The hyperfine ground state of a manganese ion with 27 nuclei

A spin 5/2, S₁, has H = Σ A S₁·I (model values, MHz) with 4 × ¹⁴N (I = 1, A = 24), 6 × ¹H (I = 1/2, A = 15), 4 × ¹H (I = 1/2, A = 12), 12 × ¹H (I = 1/2, A = 10) and 1 × ⁵⁵Mn (I = 5/2, A = −60). Bound the lowest energy E₀.

Bounds are rounded outwards (lower ones down, upper ones up), term by term in the sums for δ. Errors come from the printed bounds.

E₀ is at least the sum of the minima of H's parts, and for spins a ≤ b a dot product lies between −a(b+1) and ab. Nucleus by nucleus, E₀ ≥ −4×24×1×(5/2 + 1) − 6×15×(1/2)×(5/2 + 1) − 4×12×(1/2)×(5/2 + 1) − 12×10×(1/2)×(5/2 + 1) − 60×(5/2)×(5/2) = −1162.5.

Call the groups' total spins S₂ to S₆. A star of bonds has no sign problem, so by Perron–Frobenius the ground state has each at its largest size, K = 4×1 = 4 for S₂, 6×1/2 = 3 for S₃, 4×1/2 = 2 for S₄, 12×1/2 = 6 for S₅ and 5/2 for S₆. Lieb–Mattis gives its total spin, S = |4 + 3 + 2 + 6 − 5/2 − 5/2| = 10. The collinear state gives E₀ ≤ −(5/2)×(24×4 + 15×3 + 12×2 + 10×6 + 60×5/2) = −937.5, and group by group E₀ ≥ −24×(5/2)×(4 + 1) − 15×(5/2)×(3 + 1) − 12×2×(5/2 + 1) − 10×(5/2)×(6 + 1) − 60×(5/2)×(5/2) = −1084.

Slice the couplings into nested layers, each with one coupling to a sum of spins S(…):
  9 S₁·S₂ ≥ −9×(5/2)×(4 + 1) = −112.5
  3 S₁·S(2,3) ≥ −3×(5/2)×(7 + 1) = −60
  2 S₁·S(2,3,4) ≥ −2×(5/2)×(9 + 1) = −50
  10 S₁·S(2,3,4,5) ≥ −10×(5/2)×(15 + 1) = −400
  −60 S₁·S₆ ≥ −60×(5/2)×(5/2) = −375
So E₀ ≥ −997.5.

The negative couplings give at least −375, and the positive ones can be treated better. Split S₁ into 5 spins 1/2, and minimize each alone. For spin 1/2 and A > 0 the ground state has every group up and the central spin down, mixed with single flip-flops. Its energy is −ΣAK/2 − δ, where the secular equation reads δ = Σ A²K/(2ΣAK + 2δ − A). Here 2ΣAK = 450 and A²K = 24²×4 = 2304, 15²×3 = 675, 12²×2 = 288, 10²×6 = 600. The right side falls with δ, so upper and lower bounds alternate, starting from half the largest A:
  δ ≤ 12 gives δ ≥ 2304/450 + 675/459 + 288/462 + 600/464 ≥ 5.12 + 1.47 + 0.623 + 1.293 = 8.506
  δ ≥ 8.506 gives δ ≤ 2304/443.012 + 675/452.012 + 288/455.012 + 600/457.012 ≤ 5.201 + 1.494 + 0.633 + 1.313 = 8.641
  δ ≤ 8.641 gives δ ≥ 2304/443.282 + 675/452.282 + 288/455.282 + 600/457.282 ≥ 5.1975 + 1.4924 + 0.6325 + 1.3121 = 8.6345
  δ ≥ 8.6345 gives δ ≤ 2304/443.269 + 675/452.269 + 288/455.269 + 600/457.269 ≤ 5.1978 + 1.4925 + 0.6326 + 1.3122 = 8.6351
So E₀ ≥ −375 − 5×(450/4 + 8.6351) = −980.6755.

From above, couple spins of sizes a and b to c (a ⊗ b → c), step by step. In a coupled state Sᵢ acts as gᵢS(X) (projection theorem), with g = 1 at first. Joining X to Y adds the energy G times the product S(X)·S(Y), where G = Σ A gᵢgⱼ over the bonds between them:
  Align S(1,6) to 5: g = 1/2, inner bonds −60×6.25 = −375.
  Align S(2,3,4,5) to 15: g = 2/15 for spin 2, 1/5 for spin 3, 4/15 for spin 4 and 2/5 for spin 6.
  S(1,6) with S(2,3,4,5), 5 ⊗ 15 → 10: product (110 − 30 − 240)/2 = −80, G = 24×(4/15)×(1/2) + 15×(1/5)×(1/2) + 12×(2/15)×(1/2) + 10×(2/5)×(1/2) = 7.5, energy −600.
So E₀ ≤ −375 − 600 = −975, with S = 10.

Diagonalizing 2437 states certifies −978.94 ≤ E₀ ≤ −978.93 MHz. Measured from the upper end, and relative to the 41.43 that it gains below the collinear state, the errors are 443% for nuclei, 254% for groups, 45% for layers, 4.2% for δ and 9.5% for the coupled state. At total Sᶻ = 10, ⟨Sᶻ⟩ ≈ −2.251 for S₁, 3.773 for S₂, 2.901 for S₃, 1.951 for S₄, 5.886 for S₅ and −2.259 for S₆, which add up to it apart from rounding.